Certifying the spin gap of a nine-site piece of the triangular lattice in the Hubbard model

The sites, with one orbital each, lie on a triangular grid:

   1   2
 3       4   5
   6   7   8
         9

The 12 nearest-neighbour bonds are 1–2, 4–5, 6–7–8–9, 1–3, 2–4, 3–6, 4–7, 4–8, 5–8 and 7–9. The Hamiltonian is H = −t Σ hᵢⱼ + Σ εᵢnᵢ + U Σ nᵢ↑nᵢ↓, where hᵢⱼ = Σσ (c†ᵢσ cⱼσ + h.c.) hops along a bond. Here t = 1 and U = 1, so energies are in units of t. The site energy εᵢ is 3 on sites 1 and 3, and 0 elsewhere.

For seven electrons in this finite lattice model, E(S) is the lowest energy with total spin S. Which spin lies lowest, and by how much?

Bounds are rounded outwards (lower ones down, upper ones up). Gaps and percentages come from the rounded numbers.

The one-electron levels are −3.096, −1.073, −0.662, −0.113, 0.795, 1.486, 1.932, 2.476 and 4.255, so seven free electrons leave an open shell, with one in the orbital at −0.113. Site by site, the frontier orbital is (0.11, 0.46, −0.11, −0.06, −0.52, −0.46, 0.06, 0, 0.52) at −0.113.

S | multiplets | free electrons | E(S) ≤ (numerical eigenvector)
1/2 | 6,048 | −9.78 | −8.249
3/2 | 3,780 | −8.32 | −7.072
5/2 | 720 | −5.76 | −4.991
7/2 | 36 | −0.73 | −0.731

The trial states suggest Δ = E(3/2) − E(1/2) ≈ 1.177, but a positive lower bound on Δ needs a lower bound on E(3/2) above −8.249. We minimize ⟨H⟩ over moments for which ⟨A†B⟩ is a positive semidefinite matrix, and verify the dual solution in interval arithmetic. The sector enters as ⟨A†Z⟩ = 0 for Z = Σnᵢ − 7 and the total Sᶻ − S and S⁺, which annihilate a multiplet's top state. Moments are averaged over the symmetry (1↔3, 2↔6, 4↔7, 5↔9). Rung 0 draws A and B from 1, cᵢσ, nᵢ, nᵢ↑nᵢ↓, cᵢ↑cᵢ↓ and the spins Sᵢ, and each later rung adds a family, all together with adjoints, spin-rotated images and i ↔ j.

rung | added | moments | seconds | E(1/2) ≥ | E(3/2) ≥ | Δ ≥ | Δ ≤
0 | – | 263 and 263 | 0.2 | −9.607 | −8.308 | −0.059 | 2.535
1 | nᵢ↓cᵢ↑ on the 9 sites | 375 and 375 | 0.2 | −8.362 | −7.194 | 1.055 | 1.290
2 | Sᶻᵢcⱼ↑ + S⁻ᵢcⱼ↓ on the 12 bonds | 980 and 980 | 1.7 | −8.300 | −7.127 | 1.122 | 1.228
3 | Sᶻᵢcₖ↑ + S⁻ᵢcₖ↓ on the 13 pairs i, k two bonds apart | 2190 and 2190 | 12 | −8.276 | −7.107 | 1.142 | 1.204
4 | c†ⱼ↓cᵢ↑cᵢ↓ on the 12 bonds | 3496 and 3496 | 34 | −8.273 | −7.095 | 1.154 | 1.201

Rung 1 is the first to prove Δ > 0, and the last bracket is 4.0% as wide as the expected gap. For the other spins, rung 0 without the condition on S⁺ gives E(S) ≥ −5.601 for all S ≥ 5/2. So the ground state is a doublet, and these bounds put every other spin at least 1.154 higher. The differences of each rung's two lower bounds, 1.168, 1.173, 1.169 and 1.178 from rung 1 on, are only estimates. At rung 3, a rotation-invariant mixture with only ⟨S²⟩ ≥ 15/4 has 1021 moments and gives E(3/2) ≥ −8.252, a loss of 1.145. Keeping Sᶻ = 3/2 but dropping the condition on S⁺ gives −7.107, with no loss at these digits.

Some uncertified moments at rung 4, beside the symmetry-averaged trial states', are:

moment | S = 1/2, optimum | S = 1/2, trial | S = 3/2, optimum | S = 3/2, trial
⟨Sᶻ₁⟩ | 0.006 | 0.005 | 0.065 | 0.065
⟨Sᶻ₂⟩ | 0.122 | 0.123 | 0.296 | 0.298
⟨Sᶻ₄⟩ | −0.010 | −0.014 | 0.104 | 0.103
⟨Sᶻ₅⟩ | 0.138 | 0.142 | 0.259 | 0.260
⟨Sᶻ₈⟩ | −0.011 | −0.014 | 0.052 | 0.049
⟨h₁₂⟩ | 0.786 | 0.788 | 0.668 | 0.668
⟨h₁₃⟩ | 0.167 | 0.165 | 0.179 | 0.176
⟨h₂₄⟩ | 1.310 | 1.316 | 0.892 | 0.891
⟨h₄₅⟩ | 1.071 | 1.077 | 0.804 | 0.807
⟨h₄₇⟩ | 0.403 | 0.392 | 0.724 | 0.722
⟨h₄₈⟩ | 0.768 | 0.767 | 0.803 | 0.812
⟨h₅₈⟩ | 1.034 | 1.036 | 0.946 | 0.946
electrons per orbital at −1.073 | 1.975 | 1.980 | 1.967 | 1.986
electrons per orbital at −0.662 | 1.972 | 1.979 | 1.022 | 1.001
electrons per orbital at −0.113 | 1.002 | 1.004 | 0.999 | 1.001
electrons per orbital at 0.795 | 0.027 | 0.015 | 0.981 | 0.994
electrons per orbital at 1.486 | 0.010 | 0.009 | 0.017 | 0.009

For other values of U the first rungs give these lower bounds on Δ.

U | E(1/2) ≤ | E(3/2) ≤ | difference | rung 1 | rung 2 | rung 3
−8 | −28.755 | −21.891 | 6.864 | 5.801 | 6.199 | 6.283
−2 | −13.564 | −11.226 | 2.338 | 2.044 | 2.154 | 2.191
2 | −6.975 | −5.992 | 0.983 | 0.580 | 0.801 | 0.859
4 | −5.139 | −4.406 | 0.733 | −0.237 | 0.271 | 0.377
8 | −3.391 | −3.020 | 0.371 | −0.925 | −0.221 | −0.094
16 | −2.286 | −2.096 | 0.190 | −1.206 | −0.417 | −0.289